Sturmian bounds for Be₂Li₂H₄¹⁷⁺ as a piece of the simple cubic lattice

Nuclei 1–8, of charges 4, 1, 3, 1, 1, 3, 1, 4, are fixed at (0,1,0), (1,0,1), (1,1,0), (1,1,1), (2,1,0), (2,1,1), (2,2,0) and (3,1,1), in units of 0.6. An electron in ℝ³, at distances r₁, …, r₈ from them, has H = −½Δ − 4/r₁ − 1/r₂ − 3/r₃ − 1/r₄ − 1/r₅ − 3/r₆ − 1/r₇ − 4/r₈ in atomic units. We enclose its ground energy E.

Bounds are rounded outwards (lower ones down, upper ones up), and the ratios Mv/v up for E's lower bound and down for its upper one. Gaps and percentages of −E come from the printed bounds.

The point group Ci makes the sites within {1,8}, {2,7}, {3,6} and {4,5} equivalent. The table gives the distances Rᵢⱼ, the potential of the other charges Zⱼ, and ⟨H⟩ (rounded up) in each nucleus's own 1s orbital. Distances, overlaps and matrices are shown rounded, but used unrounded.
site | to 1 | to 2 | to 3 | to 4 | to 5 | to 6 | to 7 | to 8 | Σ Zⱼ/Rᵢⱼ | 1s energy
1 | 0 | 1.04 | 0.6 | 0.849 | 1.2 | 1.34 | 1.34 | 1.90 | 13.1 | −20.9
2 | 1.04 | 0 | 0.849 | 0.6 | 1.04 | 0.849 | 1.47 | 1.34 | 17.2 | −12.7
3 | 0.6 | 0.849 | 0 | 0.6 | 0.6 | 0.849 | 0.849 | 1.34 | 18.9 | −22.4
4 | 0.849 | 0.6 | 0.6 | 0 | 0.849 | 0.6 | 1.04 | 1.2 | 21.9 | −13.8
Site 3 gives E ≤ −22.4, and merging all 18 units of charge gives E ≥ −162.

In the inner product of −½Δ + k²/2, k/rᵢ = Σₙ Pᵢₙ/n, where Pᵢₙ projects on the n² Sturmians of shell n about site i (hydrogen orbitals, all with exponent k). So H ≥ −k²/2 exactly when K = Σ ZᵢPᵢₙ/n is at most k (Birman–Schwinger). Past shell N, replacing 1/n by 1/(N+1) raises K and gives a lower bound on E, while replacing it by 0 gives an upper bound. As Σₙ Pᵢₙ = 1, either leaves a finite matrix.

For N = 1, K ≤ 9 + ½Σ ZᵢPᵢ₁, and that sum's nonzero eigenvalues are those of Mᵢⱼ = S(Rᵢⱼ)Zⱼ, with the overlap S(R) = (1+kR)e^(−kR). For a positive v, the top one lies between the least and greatest (Mv)ᵢ/vᵢ (Collatz–Wielandt). At k = 11.2, S(0.6) = 0.0093, S(0.849) = 0.00078 and the rest are under 0.0005. With v = 1 the greatest ratio is 4.029. So K ≤ 9 + 4.029/2 ≤ 11.2, and E ≥ −62.72.
For the upper bound, K ≥ Σ ZᵢPᵢ₁. At k = 4.6, S(0.6) = 0.238, S(0.849) = 0.099, S(1.04) = 0.049, S(1.2) = 0.026, S(1.34) = 0.015, S(1.47) = 0.0090 and S(1.90) = 0.0016. Here are M, with its columns summed over equivalent sites, and a v:
M | 1,8 | 2,7 | 3,6 | 4,5 | v | Mv/v
1 | 4.006 | 0.063 | 0.759 | 0.125 | 5 | 4.676
2 | 0.254 | 1.009 | 0.594 | 0.286 | 1 | 5.225
3 | 1.012 | 0.198 | 3.297 | 0.476 | 4 | 4.848
4 | 0.500 | 0.286 | 1.428 | 1.099 | 2 | 5.348
So K reaches 4.676 ≥ 4.6, and E ≤ −10.58.

More shells, with k tuned, give these bounds in interval arithmetic. Only functions invariant under Ci are needed, as the ground state is positive.
N | functions | tail 18/(N+1) | lower | upper | gap/(−E) | time
1 | 4 | 9 | −60.6 | −11.0 | 203% | 20 ms
2 | 20 | 6 | −37.8 | −15.0 | 94% | 30 ms
3 | 56 | 9/2 | −29.5 | −18.9 | 43% | 20 ms
4 | 120 | 18/5 | −26.3 | −21.7 | 19% | 40 ms
6 | 364 | 18/7 | −24.9 | −23.7 | 4.9% | 0.1 s
8 | 816 | 2 | −24.63 | −24.26 | 1.5% | 0.6 s
10 | 1540 | 18/11 | −24.56 | −24.38 | 0.74% | 2.6 s
From N = 6 to 10 the gap falls like N^−3.7. The upper bound passes site 3's −22.4 by N = 6. An uncertified Ritz calculation in 434 Gaussians gives −24.49.

A cut only misprices the weight beyond it. Here, uncertified, are the N = 10 trial state's weights ⟨Pᵢₙ⟩ in percent, the Gaussians' ⟨1/rᵢ⟩ = −∂E/∂Zᵢ, and the same derivative of the N = 2 lower bound.
site | n=1 | 2 | 3 | 4 | 5 | 6 | n>6 | ⟨1/rᵢ⟩ | at N=2
1 | 8.0 | 11.4 | 18.1 | 19.4 | 14.8 | 11.0 | 17.3 | 1.39 | 5.63
2 | 1.2 | 8.6 | 26.9 | 35.0 | 17.6 | 5.0 | 5.7 | 1.19 | 2.83
3 | 27.0 | 24.9 | 19.0 | 14.5 | 7.8 | 3.3 | 3.5 | 2.22 | 2.92
4 | 8.8 | 28.4 | 34.9 | 17.9 | 5.2 | 1.9 | 2.9 | 1.72 | 2.84
So ⟨−½Δ⟩ ≈ −24.49 + 8×1.39 + 2×1.19 + 6×2.22 + 2×1.72 ≈ 5.8. Cutting only some sites from 8 shells to 2 drops the lower bound from −24.63 to −28.57 for {1,8} (16% of −E), −26.58 for {3,6} (8.0%), −25.44 for {2,7} (3.3%) and −25.07 for {4,5} (1.8%).

Multiplying every length by t, at N = 8, with the nuclear repulsion U ≥ 147.9/t:
t | E | gap/(−E) | E + U at least
0.25 | [−65.171, −65.091] | 0.12% | 526
0.5 | [−41.11, −40.97] | 0.34% | 254
0.75 | [−30.56, −30.33] | 0.76% | 166
1 | [−24.63, −24.26] | 1.5% | 123
1.25 | [−20.91, −20.29] | 3.1% | 97.4
1.5 | [−18.6, −17.4] | 6.9% | 80.0
2 | [−16.7, −13.6] | 23% | 57.2
E rises with t (Lieb–Simon), so each row's lower bound holds out to the next, starting from −162 at t = 0. That keeps E + U above Be³⁺'s −8 for all t ≤ 2.